Local energies of the spin-½ XYZ comb

Each cell n ∈ ℤ has spins aₙ and bₙ of length ½ (ħ = 1), and

H = Σₙ [−aˣₙaˣₙ₊₁ − 0.5 aʸₙaʸₙ₊₁ + 0.5 (aᶻₙaᶻₙ₊₁ + aˣₙbˣₙ) + 0.25 aʸₙbʸₙ − 0.25 aᶻₙbᶻₙ].

Bound the ground-state energy per cell, e, by Barta's inequality with Jastrow functions.

Bounds are rounded outwards (lower ones down, upper ones and ⟨H⟩ up). Gaps come from the printed bounds.

Turning every aₙ by π about z leaves no positive off-diagonal element. The ground state is then nonnegative, so for any ψ > 0, e is an average of the local energy Hψ/ψ per cell over configurations, and at least its minimum. A pattern lists the sites in the order a₁, b₁, a₂, … and repeats.

For ψ = 1 the local energy is −0.125 on ↑↑, −0.625 on ↑↑↓↑ and −11/24 on ↑↑↑↑↓↑, and a search of all patterns finds nothing lower than −0.625.

For ψ = Πₙ u^(2 aᶻₙaᶻₙ₊₁), lowering aᶻₙ and lowering aᶻₙ₊₁ multiplies ψ by u^(−2aᶻₙ₋₁ − 2aᶻₙ₊₂); lowering aᶻₙ and raising aᶻₙ₊₁, by u^(−2aᶻₙ₋₁ + 2aᶻₙ₊₂); lowering aᶻₙ and lowering bᶻₙ, by u^(−2aᶻₙ₋₁ − 2aᶻₙ₊₁); lowering aᶻₙ and raising bᶻₙ, by u^(−2aᶻₙ₋₁ − 2aᶻₙ₊₁) (with the values before the move).

pattern | local energy | at u = 4/5
↑↑ | 0.0625 − 0.1875u⁻² | −0.2305
↑↓ | 0.1875 − 0.3125u⁻² | −0.3008
↑↑↑↓ | 0.125 − 0.25u⁻² | −0.2656
↑↑↓↑ | −0.125 − 0.5u² | −0.4450
↑↑↓↓ | −0.1875 − 0.4375u² | −0.4675
↑↑↑↓↓↑↓↑ | −0.125 − 0.1875u⁻² − 0.0625u² | −0.4580

Each piece of the local energy depends on at most seven consecutive spins, so a configuration is a path through overlapping words, and the lowest is a cycle. The table shows a few, including the lowest from a search of them all, the pattern ↑↑↓↓, so e ≥ −0.4675.

A matrix-product state of bond dimension 32 gives e ≤ −0.4150. Each row below optimizes one factor for every product of z components of its type and of even degree. Distances count places in the order above. The factors printed above were simplified, so a row of the same type can do better. A gap is the distance to −0.4150 as a fraction of |e| ≈ 0.4150.

products | factors | e ≥ | gap | some lowest patterns | ⟨H⟩ in ψ | time
pairs, distance ≤ 1 | 2 | −0.625 | 51% | ↑↑↓↑ | −0.37499 | 0.01 s
pairs, distance ≤ 2 | 4 | −0.461 | 11% | ↑↑↓↑, ↑↑↓↓, ↑↑↑↓↓↑↓↑ | −0.4094 | 0.01 s
pairs, distance ≤ 3 | 6 | −0.454 | 9.4% | ↑↑↓↓, ↑↓↓↑, ↑↑↑↓↓↑↓↑ | −0.4099 | 0.03 s
pairs, distance ≤ 4 | 8 | −0.437 | 5.3% | ↓↑, ↑↑↓↓, ↑↑↑↑↓↓↓↓ | −0.41460 | 0.09 s
pairs, distance ≤ 5 | 10 | −0.437 | 5.3% | ↑↓, ↓↑, ↑↑↑↑↓↓↓↓ | −0.41463 | 0.2 s
pairs, distance ≤ 6 | 12 | −0.431 | 3.9% | ↑↑, ↑↓, ↓↑ | not computed | 1 s
degree ≤ 4, distance ≤ 3 | 8 | −0.454 | 9.4% | ↑↑↓↑, ↑↑↓↓, ↑↓↓↑ | −0.4099 | 0.05 s
degree ≤ 4, distance ≤ 4 | 16 | −0.437 | 5.3% | ↓↑, ↑↑↓↓, ↑↓↓↑ | −0.41460 | 0.2 s

So local energies and that state give −0.431 ≤ e ≤ −0.4150. The lower bound comes from the optimized factors of the row “pairs, distance ≤ 6”, by a separate certificate that is not printed. For comparison, locally translation-invariant density matrices on eight spins give e ≥ −0.4188 (1 s), a gap of 0.0038, which is 4.2 times narrower than the 0.0160 of local energies. Altogether, with those density matrices, −0.4188 ≤ e ≤ −0.4150.